Gap of a frustration-free condensate with 4 modes

N bosons with annihilators a, b, c, d have the Hamiltonian H/N, where H = B₁†B₁ + B₂†B₂ + B₃†B₃ + B₄†B₄ + 2B₅†B₅ + 2B₆†B₆ + B₇†B₇ and
B₁ = a² − ab
B₂ = ab − d²
B₃ = ad − b²
B₄ = ad − c²
B₅ = bc − cd
B₆ = bc − d²
B₇ = bd − d²
Bound the least nonzero level Δ as N → ∞.

All bounds are rounded outwards (lower ones down, upper ones up). The percentage width comes from the printed bounds.

H is a sum of positive terms hᵢⱼ, one for each pair of particles. On monomials in the creation operators it acts by differentiation, and is an integer matrix. Two particles: H = [[2,−1,0,0,0,0], [−2,2,0,0,0,−2], [0,0,4,0,−2,−4], [0,0,0,1,0,−2], [0,0,−2,0,2,0], [0,−1,−2,−1,0,8]] on a²,ab,bc,bd,cd,d²; H = [[2,−2,−2], [−1,2,0], [−1,0,2]] on ad,b²,c²; and H = 0 on any other pair. So a pair term has norm at most 9.952.

Upper bounds. A condensate φ on which every B vanishes has zero energy. Move one boson to an eigenvector of the weighted sum of ∇B∇Bᵀ/|φ|². That state is an eigenstate of H/N up to an error of order 1/√N, so each nonzero eigenvalue x is at least Δ. For example, by amplitudes a:b:c:d,
1:1:1:1 has [[4,−2,−2,0], [−2,11,2,−11], [−2,2,6,−6], [0,−11,−6,17]]/4, x(8x³ − 76x² + 161x − 98) = 0, so Δ ≤ 1.2364.

Lower bounds. H² sums products of pair terms that coincide (≥ 0), share one particle (T) or are disjoint (R ≥ 0). If T + tR ≥ κH for n particles and some fixed t, averaging over the n-subsets of N particles gives T + tR(n − 3)/(N − 3) ≥ κH(N − 2)/(n − 2). For large N the left side is at most H², so Δ ≥ κ/(n − 2).

Lower bounds on Δ as n grows. Knabe's version uses only the n-particle gap ε and the pair term's norm, and the other columns are κ/(n − 2):
n | largest matrix | gap ε of H ≥ | Knabe (ε − 9.952)/(n − 2) | t = 0 | t = 1 | t = 100 | seconds
3 | 20 | 0.8777 | none | fails (≈ −1.7) | fails (≈ −1.7) | fails (≈ −1.7) | 0.02
4 | 35 | 2.257 | none | fails (≈ −0.59) | fails (≈ −0.12) | 0.971 | 0.03
5 | 56 | 4.068 | none | fails (≈ −0.062) | 0.332 | 1.203 | 0.04
7 | 120 | 6.697 | none | 0.326 | 0.694 | 1.222 | 0.08
10 | 286 | 10.43 | 0.0597 | 0.550 | 0.899 | 1.2287 | 0.4

So 1.2287 ≤ Δ ≤ 1.2364, a width of 0.62% of the upper bound. A worst state (uncertified) at n = 10, t = 100 has mean composition 28:25:23:24%, against 25:25:25:25% for the best condensate above.